The ground-state spin of Ni₁₀ as a 10-site fragment of the triangular lattice

All 10 sites are Ni²⁺ (s = 1). H = Σ J Sᵢ·Sⱼ over 18 bonds (model values, cm⁻¹):
J = 8 on 1–2, 1–5, 2–3, 2–5, 2–6, 3–4, 3–6, 3–7, 4–7, 5–6, 5–8, 6–7, 6–8, 6–9, 7–9, 8–9, 8–10, 9–10
Without diagonalizing, which total spin from 0 to 10 has the least energy E(S)? M is the total Sᶻ.

Bounds are rounded outwards (lower ones down, upper ones up). Differences and the percentage come from the printed bounds.

Lieb–Mattis fails on the loop 1–2–5–1, with its 3 antiferromagnetic bonds. A best collinear state turns 2, 4, 6, 8 down and frustrates 1–5, 2–6, 3–7, 6–8, 7–9, 9–10, for an energy −144 + 2×48 = −48 and |M| = 2. Others tie with it at |M| = 0 and 4.

S(A) sums the spins on the sites A, and a ⊗ b → c gives the sizes of two spins and of their sum. In a coupled state Sᵢ acts as gᵢS(A) (projection theorem), with g = 1 at first. Joining A to B adds the energy K times the product S(A)·S(B), where K = Σ J gᵢgⱼ over the bonds between them:
  Align S(1,4,10) to 3: g = 1/3.
  Align S(2,7,8) to 3: g = 1/3.
  Align S(3,5,9) to 3: g = 1/3.
  S(2,7,8) with S(3,5,9), 3 ⊗ 3 → 3: product (12 − 12 − 12)/2 = −6, K = 6×8×(1/3)×(1/3) = 16/3, energy −32; g scales by 1/2 and 1/2.
  S(2,3,5,7,8,9) with S₆, 3 ⊗ 1 → 2: product (6 − 12 − 2)/2 = −4, K = 6×8×(1/6) = 8, energy −32; g scales by (12 − 4)/6 = 4/3 and −1/3.
  S(1,4,10) with S(2,3,5…9), 3 ⊗ 2 → 1: product (2 − 12 − 6)/2 = −8, K = 6×8×(2/9)×(1/3) = 32/9, energy −256/9.
So min E ≤ −2×32 − 256/9 = −832/9, with S = 1. A matrix-product state certifies E(0) ≤ −105.76. Any sector with a lower bound above that is out.

Split H − 24M into solvable pieces, whose minima add up to a lower bound. M′ is a piece's own M:
  4 S(1,2,5)² − 16M′ is least at spin 1: 4×2 − 16×1 = −8; likewise S(3,4,7)² and S(8,9,10)²
  4 S(2,3,6)² − 8M′ is least at spin 0: 4×0 − 8×0 = 0; likewise S(5,6,8)² and S(6,7,9)²
The pieces' fields total 16 on 1, 4, 10; 16 + 8 = 24 on 2, 3, 5, 7, 8, 9; 3×8 = 24 on 6. The field missing on single spins costs at most 3×8×1 = 24. Subtract the squares' s(s+1) terms, 144. The sum is −3×8 − 24 − 144 = −192, so at M = S, E(S) ≥ −192 + 24S. That reaches −105.76 at S ≈ 3.59, and excludes S ≥ 4.

A moment bound minimizes ⟨H⟩ requiring only ⟨O†O⟩ ≥ 0 for spin polynomials O of a given degree (at degree 3, scalars and vectors on connected sites), and that S² acts as S(S+1) in the moments used. Optimality adds two facts about a sector's lowest state: ⟨[H, Sᵢ·Sⱼ×Sₖ]⟩ = 0, and ⟨[O, [H, O]]⟩ ≥ 0 for O = Σ c Sᵢ·Sⱼ. Certified bounds on E(S) (costs are for S = 0), with a dash where one wasn't run:
S | multiplets | degree 1 (10 moments, <0.1 s) ≥ | degree 2 (200, 0.1 s) ≥ | + optimality (200, 0.2 s) ≥ | + degree 3 (1077, 1 s) ≥ | trial ≤
0 | 603 | −141.34 | −111.59 | −110.62 | −107.51 | −105.76
1 | 1585 | −144.01 | −109.48 | −108.44 | −105.77 | −103.86
2 | 2025 | −141.15 | −103.02 | – | – | –
3 | 1890 | −132.80 | −91.61 | – | – | –
The spins not listed are already excluded.

Degree 1 removes none; degree 2 removes S = 2 and 3; optimality removes none; degree 3 removes none. E(0) is enclosed to 1.75 cm⁻¹ (1.7% of 105.76). The bounds don't decide between S = 0 and 1. The trial energy for S = 1 is 1.9 cm⁻¹ above that for 0, and E(1) is enclosed to 1.91.

Uncertified, symmetrized ⟨Sᵢ·Sⱼ⟩ at S = 0 in the last relaxation (trial state in brackets), for one bond of each symmetry class: −1.13 (−1.11) on 1–2, −0.81 (−0.66) on 2–3, −0.18 (−0.25) on 2–5, −0.62 (−0.63) on 2–6.